Choosing operators to bound an observable: 5 electrons in 5 orbitals of H₂N···H···SH with H1 1.71 Å from N and 1.37 Å from S

The reacting complex H₂N···H···SH, with H1 1.71 Å from N and 1.37 Å from S, in a straight line. Bond lengths in Å: N–H4 1.01. We keep 5 electrons in 5 atom-centred combinations of ROHF/6-31G orbitals of the doublet, and freeze the other 22. They are 1 = sp(N→H4), 2 = s(H4), 3 = s(H1), 4 = sp(S→H1), 5 = p(N).

Let a_p and b_p remove an up and a down electron from orbital p, and E_pq = a_p†a_q + b_p†b_q. Then H = Σ h_pq E_pq + ½ Σ (pq|rs) (E_pq E_rs − δ_qr E_ps) is defined by these rounded integrals, with h_pq = h_qp and (pq|rs) = (qp|rs) = (rs|pq). Any others are set to zero. That can drop small repulsion integrals. With that and the rounding, this H is only a model of the active space. Energies are in millihartree.
h11 = −2399, h22 = −1745, h33 = −1754, h44 = −1475, h55 = −2112, h12 = −456, h13 = 15, h14 = −25, h15 = 21, h23 = −5, h24 = −10, h25 = 18, h34 = −369, h35 = 76, h45 = 7
(11|11) = 928, (11|22) = 520, (11|33) = 305, (11|44) = 190, (11|55) = 694, (22|22) = 804, (22|33) = 232, (22|44) = 160, (22|55) = 401, (33|33) = 829, (33|44) = 418, (33|55) = 321, (44|44) = 576, (44|55) = 196, (55|55) = 691
(12|12) = 16, (13|13) = 2, (15|15) = 69, (25|25) = 6, (34|34) = 13, (35|35) = 4, (45|45) = 2
(11|14) = 6, (11|15) = 4, (11|23) = −4, (11|24) = 3, (11|25) = −2, (11|34) = −6, (11|35) = 21, (11|45) = −11, (22|12) = 36, (22|14) = 4, (22|23) = −3, (22|25) = −6, (22|35) = 6, (22|45) = −4, (33|12) = −2, (33|13) = −2, (33|15) = −19, (33|23) = −6, (33|25) = −9, (33|34) = 29, (33|35) = 3, (33|45) = −2, (44|15) = −8, (44|23) = −2, (44|24) = −4, (44|25) = −5, (44|34) = 19, (44|35) = 3, (55|12) = −12, (55|13) = 3, (55|14) = 2, (55|15) = 6, (55|23) = −3, (55|24) = 3, (55|34) = −5, (55|35) = 15, (55|45) = −9
(13|15) = 5, (14|15) = −2, (15|25) = 5, (15|45) = 4

E₀ is the lowest energy of this finite-basis H for 5 electrons with total spin 1/2. ⟨H⟩ is linear in the moments γ_pq = ⟨E_pq⟩ and Γ(pq|rs) = ⟨E_pq E_rs⟩ − δ_qr γ_ps, the spin-free one- and two-electron reduced density matrices (RDMs). As H is real, we can take the state to be real, with γ_pq = γ_qp and Γ(pq|rs) = Γ(rs|pq) = Γ(qp|sr). Minimizing ⟨H⟩ over all values of the moments that meet a chosen set of necessary conditions is a semidefinite program, and gives a lower bound (the variational 2-RDM method, or bootstrap).

Our operators are the excitations E_pq, the triplet excitations M_pq = √6 b_p†a_q, the singlet pairs S_pq = b_q a_p + b_p a_q, the triplet pairs T_pq = √6 a_q a_p, the hole pairs S† and T†, and c_p = √2 a_p and c†. The square roots only clear fractions. Averaging a state over all directions of its spin leaves γ and Γ unchanged, so we always do so, for trial states too. Then γ and Γ determine the averages of our operators' products. Normal ordering gives
⟨E_pq†E_rs⟩ = δ_pr γ_qs + Γ(qp|rs)
⟨M_pq†M_rs⟩ = 3δ_pr γ_qs − Γ(qp|rs) − 2Γ(qs|rp)
⟨S_pq†S_rs⟩ = Γ(pr|qs) + Γ(ps|qr)

The N-representability conditions that we impose are:
- Sum rules, two for the number of electrons and one for the total spin: Σ γ_pp = 5, Σ_r Γ(pq|rr) = 4γ_pq and Σ Γ(pq|qp) = −4.
- Box bounds: 0 ≤ γ_pp ≤ 2, 0 ≤ Γ(pp|qq) ≤ 4, and any other γ is within ±1 and Γ within ±2.
- ⟨A†A⟩ ≥ 0 for each single operator A above.
- The square O†O has ⟨O†O⟩ ≥ 0 for every real combination O of the operators in a chosen basis, so that their moment matrix ⟨A†B⟩ is positive semidefinite. It has a block for each type of operator, and the constant 1 counts as type E. Complete blocks give the P (S, T), Q (S†, T†) and G (E, M) conditions.

This H is small enough to diagonalize, so we do that first. To make a trial state, we take the main kets of the exact lowest state, and optimize and round their amplitudes. This trial state, which we don't normalize, gives an upper bound. In its kets, pq creates the singlet pair a_p†b_q† + a_q†b_p†, pp creates a_p†b_p†, and a lone p creates a_p†.
ψ = 100|11 44 5⟩ + 95|11 34 5⟩ + 94|12 44 5⟩ + 91|12 34 5⟩ + 65|11 33 5⟩ + 63|12 33 5⟩ + 56|22 44 5⟩ + 55|22 34 5⟩ + 39|22 33 5⟩ − 20|11 44 3⟩ + 18|11 33 4⟩ + 16|11 55 4⟩ + 16|12 55 4⟩ − 15|12 44 3⟩ + 14|12 33 4⟩ + 11|11 55 3⟩ + 11|12 55 3⟩ + 11|22 55 4⟩ + 8|22 33 4⟩ − 8|22 44 3⟩ + 8|22 55 3⟩ − 6|11 35 4⟩ − 6|12 35 4⟩ + 6|15 34 2⟩ + 6|15 44 2⟩ + 4|15 33 2⟩ − 3|22 35 4⟩ − 2|13 44 5⟩ − 2|23 44 5⟩
Its energy is U ≈ −7462.604, and its correlation energy, counted from the determinant of its most occupied natural orbitals, is 31. The orbitals hold 1.22, 0.78, 0.84, 1.16 and 1.00 electrons. By the gap we mean U minus the lower bound, and by a gain or loss a rise or fall of the lower bound. We also solve with complete blocks beforehand, and use that bound and E₀ to judge our progress and decide when to stop.

We want to bound X = γ44 in the lowest state with this number and spin. It is the number of electrons in orbital 4, and is 1.162 in ψ. That lowest state has ⟨H⟩ ≤ U, so we add that to the conditions, and find the least and the greatest X that they allow. We start from 47 operators, add 10 by a greedy search for the energy's bound, and drop 7 that add little to it. That gives this basis:
Complete blocks: c, c†
Block E: all but E14, E24, E31, E32, E45, E52 and E55
Block M: M11, M12, M21, M22, M33, M34, M43, M44, M55
Block S: S11, S12, S33, S34, S55
Block S†: S11†, S12†, S22†, S33†, S34†, S44†, S55†

We first find the interval that complete blocks allow, so that we can stop if ours gets nearly as narrow. At each step we look for single operators or groups of up to three that would rule out the solution at either end, and shortlist them by cheap estimates that use ψ. We try each candidate by solving for both ends again, and keep the one that narrows the interval most per operator. Those that we show or work through are picked afterwards: the winner, the best for each end and for the energy, and a sample that favours the better ones. We give each with the lowest eigenvalue that its block would have at each end's solution, and with what it would gain for the energy's own lower bound. The ends are rounded outwards, and their rises and falls follow from the rounded ends. Choices are made before rounding, and ties or very near ties are broken arbitrarily. Gains, losses and computed bounds follow from the rounded gaps, so a very small gain or loss shows as zero. Moments, matrix entries, weights and other diagnostics are each rounded from unrounded values, so they can disagree in the last digits, or show as zero when small. Numbers are computed in floating point unless they are called proved. Proved bounds are also rounded outwards, and the proof rounds U up. By the minimizer we mean the optimal moments, taken near their analytic centre if they aren't unique.

Step 1. Now 0.882 ≤ X ≤ 1.420, and the gap is 38.5. We try 25 candidates, and show 8.
The solution with the least X has Γ(12|41) = 0.57 (0.00 in ψ; coefficient 0 in ⟨H⟩) and Γ(11|14) = −0.38 (0.00 in ψ; coefficient 12 in ⟨H⟩, counting every term with this moment). For A = E14, B = E12 and C = E11,
⟨A†A⟩ = γ44 + Γ(14|41) = 0.33
⟨A†B⟩ = γ24 + Γ(12|41) = 0.73, ⟨B†B⟩ = γ22 + Γ(12|21) = 1.36
⟨A†C⟩ = γ14 + Γ(11|14) = −0.39, ⟨B†C⟩ = γ12 + Γ(11|12) = 1.55, ⟨C†C⟩ = γ11 + Γ(11|11) = 1.85
So O = A − 0.9B + 0.7C has ⟨O†O⟩ = −1.5, against 0.48 in ψ.
add | eigenvalue at the least X | at the greatest | rise of the least X | fall of the greatest | gain for the energy
E14 | −1.2 | −0.77 | 0.035 | 0.026 | 8.7
E32 | −0.85 | −0.58 | 0.035 | 0.023 | 8.0
M14, M24, M45 | −2.2 | −2.3 | 0.043 | 0.025 | 10.4
M14, M45 | −1.9 | −1.7 | 0.028 | 0.020 | 7.5
M24 | −1.7 | −0.90 | 0.012 | 0.010 | 3.4
S14, S22 | −1.7 | −0.91 | 0.020 | 0.013 | 4.5
S14† | −1.7 | −1.1 | 0.023 | 0.013 | 4.9
S23† | −0.65 | −0.45 | 0.008 | 0.003 | 1.6
We keep E14, which moves an electron from sp(S→H1) to sp(N→H4).

Step 2. Now 0.917 ≤ X ≤ 1.394, and the gap is 29.84. We try 24 candidates, and show 6.
The solution with the greatest X has Γ(44|44) = 0.89 (0.58 in ψ) and γ33 = 0.64 (0.84 in ψ). For A = M33, B = M44 and C = M51,
⟨A†A⟩ = 3γ33 − 3Γ(33|33) = 1.54
⟨A†B⟩ = −Γ(33|44) − 2Γ(34|43) = −1.50, ⟨B†B⟩ = 3γ44 − 3Γ(44|44) = 1.51
⟨A†C⟩ = −2Γ(13|35) − Γ(15|33) = −0.49, ⟨B†C⟩ = −2Γ(14|45) − Γ(15|44) = −0.41, ⟨C†C⟩ = 3γ11 − 2Γ(11|55) − Γ(15|51) = 2.03
So O = A + B + 0.4C has ⟨O†O⟩ = −0.35, against 0.40 in ψ.
add | at the least | at the greatest | rise | fall | energy
E24 | −0.57 | −0.42 | 0.016 | 0.005 | 2.42
E31 | −0.56 | −0.34 | 0.020 | 0.007 | 3.12
E52 | −0.66 | −0.54 | 0.029 | 0.028 | 6.54
M15 | −0.61 | −0.45 | 0.005 | 0.003 | 1.10
M51 | −0.49 | −0.33 | 0.009 | 0.009 | 2.37
S24† | −0.51 | −0.35 | 0.007 | 0.003 | 1.04
We keep E52, which moves an electron from s(H4) to p(N).

Step 3. Now 0.946 ≤ X ≤ 1.366, and the gap is 23.30. We try 28 candidates, and show 8.
The solution with the greatest X has Γ(15|54) = −0.28 (0.00 in ψ; coefficient 8 in ⟨H⟩), Γ(25|54) = −0.33 (0.00 in ψ; coefficient 0 in ⟨H⟩), γ55 = 0.98, Γ(15|51) = −0.69, Γ(15|52) = −0.45, Γ(25|52) = −0.29 and Γ(45|54) = −0.77. For O = E15 + E45 + 0.8 E25,
⟨O†O⟩ = [γ55 + Γ(15|51)] + [γ55 + Γ(45|54)] + 0.64[γ55 + Γ(25|52)] + 2Γ(15|54) + 1.6Γ(15|52) + 1.6Γ(25|54) = 0.29 + 0.21 + 0.44 − 0.56 − 0.72 − 0.53 = −0.87, against 0.38 in ψ.
add | at the least | at the greatest | rise | fall | energy
E24 | −0.45 | −0.26 | 0.016 | 0.009 | 2.65
E45 | −0.58 | −0.76 | 0.034 | 0.044 | 8.00
M15, M54 | −0.70 | −0.68 | 0.005 | 0.007 | 1.28
M35 | −0.21 | −0.31 | 0.008 | 0.010 | 2.20
M35, M45 | −0.41 | −0.72 | 0.020 | 0.023 | 4.92
S45 | −0.15 | −0.18 | 0.004 | 0.004 | 0.90
S15† | −0.45 | −0.31 | 0.001 | 0.001 | 0.15
S35† | −0.35 | −0.38 | 0.010 | 0.007 | 1.86
We keep E45, which moves an electron from p(N) to sp(S→H1).

Step 4. Now 0.980 ≤ X ≤ 1.322, and the gap is 15.30. We try 24 candidates, and show 9.
The solution with the greatest X has Γ(33|34) = 0.27 (0.38 in ψ; coefficient 58 in ⟨H⟩) and γ33 = 0.69 (0.84 in ψ). For A = M33, B = M34 and C = M35,
⟨A†A⟩ = 3γ33 − 3Γ(33|33) = 1.61
⟨A†B⟩ = 3γ34 − 3Γ(33|34) = 1.924, ⟨B†B⟩ = 3γ44 − 2Γ(33|44) − Γ(34|43) = 2.32
⟨A†C⟩ = 3γ35 − 3Γ(33|35) = −0.43, ⟨B†C⟩ = 3γ45 − 2Γ(33|45) − Γ(34|53) = 0.11, ⟨C†C⟩ = 3γ55 − 2Γ(33|55) − Γ(35|53) = 1.92
So O = A − 0.8B + 0.3C has ⟨O†O⟩ = −0.12, against 0.083 in ψ.
add | at the least | at the greatest | rise | fall | energy
E24 | −0.25 | −0.16 | 0.013 | 0.010 | 1.96
M23 | −0.39 | −0.13 | 0.008 | 0.006 | 1.20
M35 | −0.13 | −0.15 | 0.017 | 0.011 | 2.60
M41 | −0.065 | −0.056 | 0.004 | 0.002 | 0.61
S13, S22, S23 | −0.48 | −0.24 | 0.003 | 0.003 | 0.48
S23 | −0.28 | −0.14 | 0.001 | 0.002 | 0.33
S45 | −0.047 | −0.037 | 0.003 | 0.003 | 0.70
S14† | −0.062 | −0.077 | 0.000 | 0.000 | 0.05
T34, T45 | −0.055 | −0.053 | 0.017 | 0.008 | 2.40
We keep M35, which moves an electron from p(N) to s(H1) and flips its spin.

Step 5. Now 0.997 ≤ X ≤ 1.311, and the gap is 12.70. We try 23 candidates, and show 7.
The solution with the least X has Γ(15|51) = −0.707 (−0.66 in ψ; coefficient 69 in ⟨H⟩), Γ(15|23) = 0.078 (0.00 in ψ; coefficient 0 in ⟨H⟩), Γ(23|25) = 0.067 (0.00 in ψ; coefficient 0 in ⟨H⟩), γ22 = 0.79, γ55 = 1.011, Γ(15|52) = −0.461, Γ(23|32) = −0.40 and Γ(25|52) = −0.306. For O = E15 + 0.7 E25 − 0.3 E32,
⟨O†O⟩ = [γ55 + Γ(15|51)] + 0.49[γ55 + Γ(25|52)] + 0.09[γ22 + Γ(23|32)] + 1.4Γ(15|52) − 0.6Γ(15|23) − 0.42Γ(23|25) = 0.304 + 0.345 + 0.035 − 0.645 − 0.047 − 0.028 = −0.036, against 0.053 in ψ.
add | at the least | at the greatest | rise | fall | energy
E24 | −0.25 | −0.15 | 0.016 | 0.010 | 1.97
E32 | −0.19 | −0.094 | 0.018 | 0.006 | 1.93
M23, M31, M32 | −1.0 | −0.33 | 0.024 | 0.016 | 3.01
M53 | −0.041 | −0.041 | 0.004 | 0.006 | 0.96
S13, S23 | −0.45 | −0.25 | 0.005 | 0.002 | 0.50
S23 | −0.30 | −0.14 | 0.002 | 0.002 | 0.33
S44 | −0.032 | −0.026 | 0.002 | 0.002 | 0.35
We keep E24, which moves an electron from sp(S→H1) to s(H4).

Step 6. Now 1.013 ≤ X ≤ 1.301, and the gap is 10.73. We try 21 candidates, and show 10.
The solution with the greatest X has γ33 = 0.72 (0.84 in ψ). For A = M43, B = M33 and C = M53,
⟨A†A⟩ = 3γ33 − 2Γ(33|44) − Γ(34|43) = 0.495
⟨A†B⟩ = −3Γ(33|34) = −0.896, ⟨B†B⟩ = 3γ33 − 3Γ(33|33) = 1.643
⟨A†C⟩ = −2Γ(33|45) − Γ(34|53) = 0.044, ⟨B†C⟩ = −3Γ(33|35) = 0.24, ⟨C†C⟩ = 3γ33 − 2Γ(33|55) − Γ(35|53) = 1.05
So O = A + 0.6B − 0.2C has ⟨O†O⟩ = −0.022, against 0.024 in ψ.
add | at the least | at the greatest | rise | fall | energy
M32 | −0.12 | −0.078 | 0.003 | 0.003 | 0.52
M42 | −0.030 | −0.028 | 0.002 | 0.003 | 0.40
M53 | −0.065 | −0.052 | 0.008 | 0.011 | 1.57
S23 | −0.085 | −0.072 | 0.002 | 0.003 | 0.37
S24 | −0.070 | −0.054 | 0.001 | 0.002 | 0.25
S35 | −0.092 | −0.068 | 0.011 | 0.008 | 1.47
S24† | −0.036 | −0.030 | 0.001 | 0.002 | 0.26
S35† | −0.11 | −0.081 | 0.009 | 0.010 | 1.49
T24†, T34†, T35† | −0.045 | −0.041 | 0.004 | 0.009 | 0.98
T34†, T45† | −0.026 | −0.027 | 0.002 | 0.007 | 0.78
We keep M53, which moves an electron from s(H1) to p(N) and flips its spin.

Step 7. Now 1.021 ≤ X ≤ 1.290, and the gap is 9.16. We try 24 candidates, and show 5.
The solution with the least X has γ44 = 1.02 (1.16 in ψ). For A = M34, B = M44, C = M23 and D = M53,
⟨A†A⟩ = 3γ44 − 2Γ(33|44) − Γ(34|43) = 1.264
⟨A†B⟩ = −3Γ(34|44) = −1.470, ⟨B†B⟩ = 3γ44 − 3Γ(44|44) = 1.836
⟨A†C⟩ = −3Γ(23|43) = −0.34, ⟨B†C⟩ = −Γ(23|44) − 2Γ(24|43) = −0.06, ⟨C†C⟩ = 3γ33 − 2Γ(22|33) − Γ(23|32) = 1.75
⟨A†D⟩ = −3Γ(34|35) = 0.27, ⟨B†D⟩ = −2Γ(34|45) − Γ(35|44) = 0.04, ⟨C†D⟩ = −Γ(23|35) − 2Γ(25|33) = 0.04, ⟨D†D⟩ = 3γ33 − 2Γ(33|55) − Γ(35|53) = 1.35
So O = A + 0.8B + 0.2C − 0.2D has ⟨O†O⟩ = −0.068, against 0.14 in ψ.
add | at the least | at the greatest | rise | fall | energy
E32 | −0.13 | −0.10 | 0.010 | 0.006 | 1.04
M23 | −0.12 | −0.079 | 0.007 | 0.006 | 0.89
M32, M41 | −0.27 | −0.21 | 0.006 | 0.005 | 0.64
S14, S23 | −0.15 | −0.12 | 0.003 | 0.002 | 0.34
S24 | −0.064 | −0.048 | 0.002 | 0.002 | 0.22
We keep E32, which moves an electron from s(H4) to s(H1).

Step 8. Now 1.031 ≤ X ≤ 1.284, and the gap is 8.12. We try 22 candidates, and show 7.
The solution with the greatest X has Γ(13|15) = −0.05 (0.00 in ψ; coefficient 10 in ⟨H⟩) and Γ(13|32) = −0.35 (−0.40 in ψ; coefficient 0 in ⟨H⟩). For A = E15, B = E32, C = E25 and D = E31,
⟨A†A⟩ = γ55 + Γ(15|51) = 0.289
⟨A†B⟩ = Γ(15|23) = −0.009, ⟨B†B⟩ = γ22 + Γ(23|32) = 0.49
⟨A†C⟩ = Γ(15|52) = −0.447, ⟨B†C⟩ = Γ(23|25) = 0.006, ⟨C†C⟩ = γ55 + Γ(25|52) = 0.69
⟨A†D⟩ = Γ(13|15) = −0.054, ⟨B†D⟩ = γ12 + Γ(13|32) = 0.604, ⟨C†D⟩ = Γ(13|25) = −0.061, ⟨D†D⟩ = γ11 + Γ(13|31) = 0.78
So O = A − 0.8B + 0.7C + 0.7D has ⟨O†O⟩ = −0.11, against 0.028 in ψ.
add | at the least | at the greatest | rise | fall | energy
E31 | −0.073 | −0.085 | 0.010 | 0.010 | 1.29
M14 | −0.041 | −0.031 | 0.004 | 0.004 | 0.53
M15 | −0.0085 | −0.014 | 0.001 | 0.002 | 0.17
M41 | −0.017 | −0.017 | 0.005 | 0.004 | 0.59
S35 | −0.053 | −0.039 | 0.006 | 0.004 | 0.59
S44 | −0.027 | −0.028 | 0.003 | 0.003 | 0.33
S45 | −0.044 | −0.037 | 0.003 | 0.003 | 0.43
We keep E31, which moves an electron from sp(N→H4) to s(H1).

Step 9. Now 1.041 ≤ X ≤ 1.274, and the gap is 6.83. We try 23 candidates, and show 8.
The solution with the least X has Γ(12|21) = 0.568 (0.559 in ψ; coefficient 16 in ⟨H⟩) and γ11 = 1.212 (1.221 in ψ). For A = M11, B = M22 and C = M31,
⟨A†A⟩ = 3γ11 − 3Γ(11|11) = 1.7044
⟨A†B⟩ = −Γ(11|22) − 2Γ(12|21) = −1.7040, ⟨B†B⟩ = 3γ22 − 3Γ(22|22) = 1.7042
⟨A†C⟩ = −3Γ(11|13) = 0.092, ⟨B†C⟩ = −2Γ(12|23) − Γ(13|22) = −0.005, ⟨C†C⟩ = 3γ11 − 2Γ(11|33) − Γ(13|31) = 1.91
So O = A + B − 0.05C has ⟨O†O⟩ = −0.0033, against 0.018 in ψ.
add | at the least | at the greatest | rise | fall | energy
M23 | −0.014 | −0.0090 | 0.003 | 0.002 | 0.24
M24 | −0.016 | −0.011 | 0.003 | 0.002 | 0.22
M31 | −0.010 | −0.0086 | 0.004 | 0.003 | 0.42
M31, M32, M54 | −0.042 | −0.033 | 0.009 | 0.007 | 0.87
S45† | −0.030 | −0.014 | 0.008 | 0.002 | 0.53
S35 | −0.053 | −0.039 | 0.006 | 0.004 | 0.53
S45 | −0.046 | −0.037 | 0.004 | 0.003 | 0.39
S15† | −0.022 | −0.0071 | 0.001 | 0.000 | 0.06
We keep S45†, which puts a singlet pair into sp(S→H1) and p(N).

Step 10. Now 1.049 ≤ X ≤ 1.272, and the gap is 6.30. We try 27 candidates, and show 5.
The solution with the least X has γ44 = 1.05 (1.16 in ψ) and Γ(33|33) = 0.35 (0.27 in ψ). For A = M34, B = M33, C = M35 and D = M31,
⟨A†A⟩ = 3γ44 − 2Γ(33|44) − Γ(34|43) = 1.3651
⟨A†B⟩ = 3γ34 − 3Γ(33|34) = 1.5316, ⟨B†B⟩ = 3γ33 − 3Γ(33|33) = 1.7911
⟨A†C⟩ = 3γ45 − 2Γ(33|45) − Γ(34|53) = −0.001, ⟨B†C⟩ = 3γ35 − 3Γ(33|35) = −0.323, ⟨C†C⟩ = 3γ55 − 2Γ(33|55) − Γ(35|53) = 1.53
⟨A†D⟩ = 3γ14 − Γ(13|34) − 2Γ(14|33) = 0.058, ⟨B†D⟩ = 3γ13 − 3Γ(13|33) = −0.102, ⟨C†D⟩ = 3γ15 − Γ(13|35) − 2Γ(15|33) = −0.05, ⟨D†D⟩ = 3γ11 − 2Γ(11|33) − Γ(13|31) = 1.92
So O = A − 0.9B − 0.2C − 0.1D has ⟨O†O⟩ = −0.0084, against 0.048 in ψ.
add | at the least | at the greatest | rise | fall | energy
M13 | −0.015 | −0.0063 | 0.003 | 0.003 | 0.27
M14, M24 | −0.028 | −0.011 | 0.002 | 0.002 | 0.18
M31 | −0.014 | −0.0087 | 0.004 | 0.004 | 0.38
M42 | −0.0093 | −0.011 | 0.002 | 0.003 | 0.28
S45 | −0.041 | −0.039 | 0.002 | 0.003 | 0.25
We keep M31, which moves an electron from sp(N→H4) to s(H1) and flips its spin.

Step 11. Now 1.053 ≤ X ≤ 1.268, and the gap is 5.92. We try 25 candidates, and show 6.
The solution with the least X has Γ(11|22) = 0.569 (0.562 in ψ) and Γ(12|21) = 0.567 (0.559 in ψ; coefficient 16 in ⟨H⟩). For A = M12, B = M21 and C = M23,
⟨A†A⟩ = 3γ22 − 2Γ(11|22) − Γ(12|21) = 0.6545
⟨A†B⟩ = −3Γ(12|12) = −1.1238, ⟨B†B⟩ = 3γ11 − 2Γ(11|22) − Γ(12|21) = 1.935
⟨A†C⟩ = −3Γ(12|32) = −0.073, ⟨B†C⟩ = 3γ13 − Γ(12|23) − 2Γ(13|22) = −0.074, ⟨C†C⟩ = 3γ33 − 2Γ(22|33) − Γ(23|32) = 1.71
So O = A + 0.6B + 0.07C has ⟨O†O⟩ = −0.0055, against 0.016 in ψ.
add | at the least | at the greatest | rise | fall | energy
M13 | −0.015 | −0.0086 | 0.003 | 0.002 | 0.32
M23 | −0.015 | −0.0084 | 0.002 | 0.002 | 0.23
M45 | −0.015 | −0.0078 | 0.001 | 0.001 | 0.14
S35 | −0.051 | −0.039 | 0.002 | 0.003 | 0.33
S14†, S23† | −0.024 | −0.019 | 0.000 | 0.001 | 0.10
S25† | −0.0085 | −0.00045 | 0.000 | 0.000 | 0.01
We keep M13, which moves an electron from s(H1) to sp(N→H4) and flips its spin.

Step 12. Now 1.056 ≤ X ≤ 1.266, and the gap is 5.60. We try 26 candidates, and show 7.
The solution with the least X has Γ(35|55) = −0.1036 (−0.076 in ψ; coefficient 30 in ⟨H⟩), Γ(33|33) = 0.35, Γ(33|35) = −0.092, Γ(33|55) = 0.925, Γ(35|35) = −0.001, Γ(35|53) = −0.377 and Γ(55|55) = 0.0391. For O = S55 + 0.4 S35 + 0.1 S33,
⟨O†O⟩ = 2Γ(55|55) + 0.16[Γ(33|55) + Γ(35|53)] + 0.02Γ(33|33) + 1.6Γ(35|55) + 0.4Γ(35|35) + 0.16Γ(33|35) = 0.0782 + 0.0877 + 0.0070 − 0.1658 − 0.0004 − 0.0147 = −0.0080, against 0.0035 in ψ.
add | at the least | at the greatest | rise | fall | energy
M14, M41, M42 | −0.035 | −0.039 | 0.001 | 0.002 | 0.16
M32 | −0.022 | −0.0093 | 0.000 | 0.001 | 0.03
M42 | −0.027 | −0.017 | 0.000 | 0.001 | 0.05
M45 | −0.013 | −0.0077 | 0.001 | 0.001 | 0.10
S22 | −0.0077 | −0.0061 | 0.000 | 0.001 | 0.05
S35 | −0.054 | −0.039 | 0.003 | 0.004 | 0.36
S44 | −0.045 | −0.034 | 0.002 | 0.003 | 0.28
We keep S35, which takes a singlet pair from s(H1) and p(N).

Step 13. Now 1.059 ≤ X ≤ 1.262, and the gap is 5.24. We try 25 candidates, and show 7.
The solution with the least X has Γ(14|15) = 0.026 (0.000 in ψ; coefficient −4 in ⟨H⟩) and Γ(44|55) = 1.05 (1.15 in ψ). For A = S11, B = S12, C = S45 and D = S35,
⟨A†A⟩ = 2Γ(11|11) = 1.2909
⟨A†B⟩ = 2Γ(11|12) = 1.2068, ⟨B†B⟩ = Γ(11|22) + Γ(12|21) = 1.1334
⟨A†C⟩ = 2Γ(14|15) = 0.0512, ⟨B†C⟩ = Γ(14|25) + Γ(15|24) = −0.0001, ⟨C†C⟩ = Γ(44|55) + Γ(45|54) = 0.4381
⟨A†D⟩ = 2Γ(13|15) = −0.0161, ⟨B†D⟩ = Γ(13|25) + Γ(15|23) = −0.0601, ⟨C†D⟩ = Γ(34|55) + Γ(35|54) = 0.4876, ⟨D†D⟩ = Γ(33|55) + Γ(35|53) = 0.552
So O = A − B − 0.9C + 0.7D has ⟨O†O⟩ = −0.0091, against 0.050 in ψ.
add | at the least | at the greatest | rise | fall | energy
M14 | −0.027 | −0.025 | 0.000 | 0.001 | 0.05
M41, M42 | −0.030 | −0.039 | 0.001 | 0.001 | 0.10
M54 | −0.0061 | −0.0067 | 0.001 | 0.001 | 0.12
M45 | −0.010 | −0.0052 | 0.001 | 0.001 | 0.11
S15 | −0.0011 | −0.0074 | 0.000 | 0.001 | 0.02
S25 | −0.00062 | −0.0057 | 0.000 | 0.001 | 0.02
S45 | −0.0035 | −0.00085 | 0.000 | 0.000 | 0.01
We keep M54, which moves an electron from sp(S→H1) to p(N) and flips its spin.

Step 14. Now 1.060 ≤ X ≤ 1.261, and the gap is 5.12. We try 24 candidates, and show 7.
The solution with the greatest X has Γ(15|15) = −0.010 (0.000 in ψ; coefficient 69 in ⟨H⟩) and Γ(12|24) = 0.037 (0.003 in ψ; coefficient 0 in ⟨H⟩). For A = S12, B = S11, C = S55 and D = S24,
⟨A†A⟩ = Γ(11|22) + Γ(12|21) = 1.1282
⟨A†B⟩ = 2Γ(11|12) = 1.2144, ⟨B†B⟩ = 2Γ(11|11) = 1.3130
⟨A†C⟩ = 2Γ(15|25) = −0.0086, ⟨B†C⟩ = 2Γ(15|15) = −0.0209, ⟨C†C⟩ = 2Γ(55|55) = 0.040
⟨A†D⟩ = Γ(12|24) + Γ(14|22) = 0.035, ⟨B†D⟩ = 2Γ(12|14) = −0.020, ⟨C†D⟩ = 2Γ(25|45) = −0.006, ⟨D†D⟩ = Γ(22|44) + Γ(24|42) = 0.48
So O = A − 0.93B − 0.3C − 0.1D has ⟨O†O⟩ = −0.0042, against 0.010 in ψ.
add | at the least | at the greatest | rise | fall | energy
M24 | −0.017 | −0.019 | 0.001 | 0.001 | 0.09
M45 | −0.0068 | −0.0039 | 0.002 | 0.001 | 0.15
M25 | −0.013 | −0.011 | 0.001 | 0.002 | 0.13
M32 | −0.017 | −0.017 | 0.001 | 0.001 | 0.10
M42 | −0.016 | −0.029 | 0.001 | 0.001 | 0.10
S23, S24 | −0.030 | −0.023 | 0.000 | 0.001 | 0.04
S24 | −0.0031 | −0.0036 | 0.000 | 0.001 | 0.03
We keep M45, which moves an electron from p(N) to sp(S→H1) and flips its spin.

Step 15. Now 1.062 ≤ X ≤ 1.260, and the gap is 4.97. We try 23 candidates, and show 9.
The solution with the greatest X has Γ(33|33) = 0.20 (0.27 in ψ) and Γ(22|33) = 0.59 (0.66 in ψ). For A = S33, B = S23, C = S24 and D = S34,
⟨A†A⟩ = 2Γ(33|33) = 0.404
⟨A†B⟩ = 2Γ(23|33) = 0.010, ⟨B†B⟩ = Γ(22|33) + Γ(23|32) = 0.296
⟨A†C⟩ = 2Γ(23|43) = −0.018, ⟨B†C⟩ = Γ(22|34) + Γ(23|42) = 0.363, ⟨C†C⟩ = Γ(22|44) + Γ(24|42) = 0.484
⟨A†D⟩ = 2Γ(33|34) = 0.651, ⟨B†D⟩ = Γ(23|34) + Γ(24|33) = −0.005, ⟨C†D⟩ = Γ(23|44) + Γ(24|43) = 0.027, ⟨D†D⟩ = Γ(33|44) + Γ(34|43) = 1.089
So O = A − 0.8B + 0.7C − 0.6D has ⟨O†O⟩ = −0.034, against 0.036 in ψ.
add | at the least | at the greatest | rise | fall | energy
M24 | −0.029 | −0.025 | 0.001 | 0.002 | 0.14
M24, M42 | −0.044 | −0.047 | 0.002 | 0.003 | 0.24
M32 | −0.021 | −0.018 | 0.001 | 0.001 | 0.10
M42 | −0.024 | −0.032 | 0.001 | 0.001 | 0.09
M51 | −0.0023 | −0.0013 | 0.000 | 0.001 | 0.02
M52 | −0.0039 | −0.0031 | 0.000 | 0.001 | 0.03
S23, S24 | −0.026 | −0.021 | 0.000 | 0.001 | 0.03
S13†, S23† | −0.023 | −0.021 | 0.001 | 0.002 | 0.12
S23† | −0.0045 | −0.0037 | 0.000 | 0.001 | 0.08
We keep M24, which moves an electron from sp(S→H1) to s(H4) and flips its spin.

Step 16. Now 1.063 ≤ X ≤ 1.258, and the gap is 4.83. We try 24 candidates, and show 10.
add | at the least | at the greatest | rise | fall | energy
M15 | −0.0011 | −0.0059 | 0.000 | 0.000 | 0.02
M42 | −0.015 | −0.0087 | 0.001 | 0.001 | 0.10
M23 | −0.019 | −0.0071 | 0.001 | 0.001 | 0.10
M25 | −0.0021 | −0.010 | 0.000 | 0.000 | 0.04
M32 | −0.0087 | −0.0051 | 0.001 | 0.001 | 0.08
M51 | −0.0031 | −0.00092 | 0.000 | 0.000 | 0.02
M52 | −0.0029 | −0.0015 | 0.000 | 0.000 | 0.02
S13, S23 | −0.022 | −0.012 | 0.000 | 0.000 | 0.02
S23, S24 | −0.020 | −0.0049 | 0.000 | 0.000 | 0.03
S25 | −0.0015 | −0.0063 | 0.000 | 0.000 | 0.02
We keep M42, which moves an electron from s(H4) to sp(S→H1) and flips its spin.

We have added 16 operators. We stop here, because little is left to gain in this way. A greedy search for the energy's bound, in which we allow larger groups, would have added the same ones.
basis | least X | greatest X | energy's gap
chosen for X | 1.064 | 1.257 | 4.73
complete | 1.071 | 1.250 | 4.08

For a proof, we bound H + fX from below with our basis, where 1/|f| is about the multiplier of the energy condition at each end. The certificates, rounded to rational numbers and verified in exact arithmetic, prove that in every state with this number and spin:
⟨H⟩ + 97X ≥ −7359.35, so ⟨H⟩ ≤ −7462.60 gives X ≥ 1.064.
⟨H⟩ − 100X ≥ −7588.30, so ⟨H⟩ ≤ −7462.60 gives X ≤ 1.257.
So we have proved 1.064 ≤ X ≤ 1.257 in the lowest state of this H with this number and spin. The exact state from our earlier diagonalization has X ≈ 1.161.